Two-electron density-matrix bounds for sextet FeN, (11e, 9o)

The bond length is set to 1.59 Å. H is the Coulomb Hamiltonian of 11 electrons in the 9 natural orbitals of a ⁶A₁ CASSCF/def2-SVP solution, with 11 inner orbitals (7 a₁, 2 b₁, 2 b₂) kept full. This finite model is defined by its integrals in double precision, and its lower bounds say nothing about the continuum.

Orbitals (C2v labels; main atomic weights):
1 (b₁), 2 (b₂): π; Fe 3d 54%, N 2p 45%
3 (a₁): σ; Fe 3d 49%, N 2p 46%
4 (b₁), 5 (b₂): π*; N 2p 50%, Fe 3d 46%
6 (a₁): σ on Fe; Fe 4s 77%, Fe 3d 13%
7 (a₁), 8 (a₂): Fe 3dδ
9 (a₁): σ*; N 2p 49%, Fe 3d 34%

The determinant Φ with occupations |222111110⟩ and unpaired spins up lies at −1316.3710 hartree. E is H's lowest sextet eigenvalue, in millihartree (mEh) from there, and −E will be called the correlation energy. How closely does each positivity condition bound E, and what does it forbid?

Energy bounds are rounded outwards (lower ones down, upper ones up). The gaps and percentages that follow come from the printed numbers, and are rounded down where marked ≥.

⟨H⟩ is linear in the one- and two-electron density matrices (the moments), so its minimum under conditions that every state obeys is a lower bound, here certified in interval arithmetic. The minimizing moments are called the optimum. With annihilators a, occupations n = a†a and their total N, ⟨B†B⟩ ≥ 0 for any linear combination B of monomials aa (D), a†a† (Q) or a†a (G). For aaa (T1) or a†aa (T2), the three-electron terms cancel in ⟨B†B + BB†⟩ ≥ 0. With S_z = S = 5/2, the sum rules are ⟨X(N↑ − 8)⟩ = ⟨X(N↓ − 3)⟩ = ⟨XS₊⟩ = 0 for X = 1 or a†a. They fix 28 ↑↑, 24 ↑↓ and 3 ↓↓ electron pairs, and 0, 6 and 15 hole pairs. The 1,279 distinct moments fill blocks of these sizes.
operators | A₁ | A₂ | B₁ | B₂
D, Q, ΔS_z = 0 | 25 | 16 | 20 | 20
D, Q, ΔS_z = ±1 | 8 | 8 | 10 | 10
G, ΔS_z = 0 | 50 | 32 | 40 | 40
G, ΔS_z = ±1 | 25 | 16 | 20 | 20
T1, ΔS_z = ±1/2 | 80 | 80 | 82 | 82
T1, ΔS_z = ±3/2 | 16 | 24 | 22 | 22
T2, ΔS_z = ±1/2 | 276 | 249 | 264 | 264
T2, ΔS_z = ±3/2 | 80 | 80 | 82 | 82

H couples Φ by V = 53 mEh to a function with occupations |221111111⟩ that lies Δ = 130 above it, so those two alone reach about Δ/2 − √(V² + Δ²/4) = −19. Full CI (192 ⁶A₁ functions) gives a state Ψ with the leading weights |222111110⟩ 0.789, |221111111⟩ 0.043, |220111112⟩ 0.034, |112221110⟩ 0.031, |121211111⟩ 0.030, |211121111⟩ 0.030 and occupations 1.904, 1.904, 1.768, 1.091, 1.091, 1.010, 1.003, 1.003, 0.225. Ψ proves E ≤ −200.93 and is numerically exact, so a lower bound's gap to that is its own slack. Among cheaper upper bounds, CISD (67 functions) gives −175 and CISDT (161 functions) gives −179, with excitations counted by orbital occupations.

In the ladder, Pauli caps each spin orbital at one electron. An eigenvalue is the least value of a condition's mean square over B with coefficients of norm 1, and the last column has those below −10⁻⁵ of the next two conditions, at each optimum.
conditions | E ≥ | gap | gap over −E | seconds | eigenvalues
D | −9773 | 9572.07 | 4764% | 0.7 | Q −4.4, G −20
D+Pauli | −7935 | 7734.07 | 3849% | 0.8 | Q −1.0, G −7.6
DQ | −1064 | 863.07 | 430% | 0.7 | G −0.79, T1 −0.34
DG | −241.9 | 40.97 | 20% | 1.2 | Q −0.14, T1 −0.14
DQG | −214.91 | 13.98 | 7.0% | 1.2 | T1 −0.017, T2 −0.023
DQG+T1 | −210.05 | 9.12 | 4.5% | 2.3 | T2 −0.014
DQG+T2 | −204.20 | 3.27 | 1.6% | 17 | T1 −0.00054
DQG+T1+T2 | −204.09 | 3.16 | 1.6% | 18 | –

D alone lets orbital 3 [σ] hold 3.04 electrons, and Pauli closes 19% of the D gap.

The D+Pauli optimum violates Q, for example on orbitals 7, 8 [Fe 3dδ]. For B = a†₇↑a†₈↑, B†B = (1−n₇↑)(1−n₈↑) = 1 − n₇↑ − n₈↑ + n₇↑n₈↑ has the rounded mean 0.000 in Ψ, but −1.000 in that optimum. In all, Q closes 89% of the D+Pauli gap. Imposing this inequality alone gives E ≥ −7846, or 1.3% of the gain from Q. All of Q on these 2 orbitals gives E ≥ −7846, or 1.3% of that gain.

The DQ optimum violates G, for example on orbitals 6 [σ on Fe] and 9 [σ*]. For B = a†₉↑a₆↓, B†B = n₆↓(1−n₉↑) = n₆↓ − n₆↓n₉↑ has the mean 0.005 in Ψ, but −0.241 in that optimum. In all, G closes 98% of the DQ gap. Imposing this inequality alone gives E ≥ −1061, or 0.4% of the gain from G. All of G on these 2 orbitals gives E ≥ −1057, or 0.8% of that gain.

The DG optimum violates Q, for example on orbitals 1 [π] and 4 [π*]. For B = a†₁↓a†₄↑, B†B = (1−n₁↓)(1−n₄↑) = 1 − n₁↓ − n₄↑ + n₁↓n₄↑ has the mean 0.001 in Ψ, but −0.077 in that optimum. In all, Q closes 66% of the DG gap. Imposing this inequality alone gives E ≥ −239.7, or 8.2% of the gain from Q. All of Q on these 2 orbitals gives E ≥ −236.6, or 20% of that gain.

The DQG optimum violates T1, for example on orbitals 1 [π], 3 [σ], 4 [π*] and 9 [σ*]. Take B₁ = a₉↓a₉↑a₁↓, B₂ = a₉↓a₄↓a₃↑ and B₃ = a₉↑a₄↓a₃↓ (braces are anticommutators).
rounded mean of | Ψ | DQG
{B₁†, B₁} = n₁↓n₉↑n₉↓ + (1−n₁↓)(1−n₉↑)(1−n₉↓) = 1 − n₁↓ − n₉↑ − n₉↓ + n₁↓n₉↑ + n₁↓n₉↓ + n₉↑n₉↓ | 0.0702 | 0.0894
{B₂†, B₂} = n₃↑n₄↓n₉↓ + (1−n₃↑)(1−n₄↓)(1−n₉↓) | 0.0440 | 0.0493
{B₃†, B₃} = n₃↓n₄↓n₉↑ + (1−n₃↓)(1−n₄↓)(1−n₉↑) | 0.0426 | 0.0387
{B₁†, B₂} = [n₉↓ + (1−n₉↓)]a†₁↓a†₉↑a₄↓a₃↑ = a†₁↓a†₉↑a₄↓a₃↑ | −0.0443 | −0.0588
{B₁†, B₃} = −[n₉↑ + (1−n₉↑)]a†₁↓a†₉↓a₄↓a₃↓ = −a†₁↓a†₉↓a₄↓a₃↓ | 0.0408 | 0.0544
{B₂†, B₃} = [n₄↓ + (1−n₄↓)]a†₃↑a†₉↓a₉↑a₃↓ = a†₃↑a†₉↓a₉↑a₃↓ | −0.0132 | −0.0188
For B = B₁ + B₂ − B₃, the last column gives ⟨B†B + BB†⟩ = 0.0894 + 0.0493 + 0.0387 − 2×0.0588 − 2×0.0544 + 2×0.0188 = −0.0114, against 0.0130 in Ψ. In all, T1 closes 35% of the DQG gap. Imposing this 3×3 block alone gives E ≥ −214.79, or 2.5% of the gain from T1. All of T1 on these 4 orbitals gives E ≥ −214.40, or 10% of that gain.

The DQG optimum violates T2, for example on orbitals 1 [π], 3 [σ], 4 [π*] and 9 [σ*]. Take B₁ = a†₄↓a₉↓a₉↑, B₂ = a†₁↓a₉↓a₃↑ and B₃ = a†₁↓a₉↑a₃↓.
rounded mean of | Ψ | DQG
{B₁†, B₁} = (1−n₄↓)n₉↑n₉↓ + n₄↓(1−n₉↑)(1−n₉↓) = n₄↓ − n₄↓n₉↑ − n₄↓n₉↓ + n₉↑n₉↓ | 0.0700 | 0.0899
{B₂†, B₂} = (1−n₁↓)n₃↑n₉↓ + n₁↓(1−n₃↑)(1−n₉↓) | 0.0450 | 0.0523
{B₃†, B₃} = (1−n₁↓)n₃↓n₉↑ + n₁↓(1−n₃↓)(1−n₉↑) | 0.0441 | 0.0404
{B₁†, B₂} = [n₉↓ + (1−n₉↓)]a†₁↓a†₉↑a₄↓a₃↑ = a†₁↓a†₉↑a₄↓a₃↑ | −0.0443 | −0.0588
{B₁†, B₃} = −[n₉↑ + (1−n₉↑)]a†₁↓a†₉↓a₄↓a₃↓ = −a†₁↓a†₉↓a₄↓a₃↓ | 0.0408 | 0.0544
{B₂†, B₃} = [(1−n₁↓) + n₁↓]a†₃↑a†₉↓a₉↑a₃↓ = a†₃↑a†₉↓a₉↑a₃↓ | −0.0132 | −0.0188
For B = 2B₁ + B₂ − 2B₃, the last column gives ⟨B†B + BB†⟩ = 4×0.0899 + 0.0523 + 4×0.0404 − 4×0.0588 − 8×0.0544 + 4×0.0188 = −0.0217, against 0.0506 in Ψ. In all, T2 closes 77% of the DQG gap. Imposing this 3×3 block alone gives E ≥ −214.85, or 0.6% of the gain from T2. All of T2 on these 4 orbitals gives E ≥ −214.53, or 3.5% of that gain.

T2 closes 65% of the DQG+T1 gap. Its eigenvalue −0.014 at that optimum belongs to B = 0.45 n₄↓a₁↓ + 0.35 a†₉↑a₄↓a₃↑ + 0.35 a†₉↓a₄↓a₃↓ + 0.26 a†₅↓a₄↓a₂↓ − 0.25 a†₂↓a₅↓a₄↓ + …

The optima's moments, here and above, are uncertified. In this selection, n with no arrow counts both spins, and S is an orbital's spin.
rounded mean of | Ψ | DQG+T1+T2 | DQG+T1 | DQG | DQ
n₁, n₂ | 1.904 | 1.901 | 1.897 | 1.883 | 1.499
n₃ | 1.768 | 1.770 | 1.765 | 1.755 | 1.399
n₄, n₅ | 1.091 | 1.091 | 1.088 | 1.092 | 1.157
n₆ | 1.010 | 1.011 | 1.012 | 1.012 | 1.191
n₇, n₈ | 1.003 | 1.004 | 1.008 | 1.011 | 1.091
n₉ | 0.225 | 0.226 | 0.236 | 0.261 | 0.917
a†₉↑a†₉↓a₃↓a₃↑ | −0.187 | −0.187 | −0.193 | −0.205 | −0.055
a†₉↑a†₉↓a₁↓a₁↑ | −0.022 | −0.022 | −0.021 | −0.031 | 0.002
a†₃↑a†₃↓a₁↓a₁↑ | 0.005 | 0.005 | 0.006 | 0.009 | 0.000
S₇·S₈ | 0.249 | 0.248 | 0.247 | 0.244 | 0.163
S₆·S₇ | 0.245 | 0.244 | 0.243 | 0.241 | 0.152

So −204.09 ≤ E ≤ −200.93. CISD provably holds at least 175/214.91 ≥ 81.4% of the correlation energy by DQG, and 175/204.09 ≥ 85.7% by DQG+T1+T2.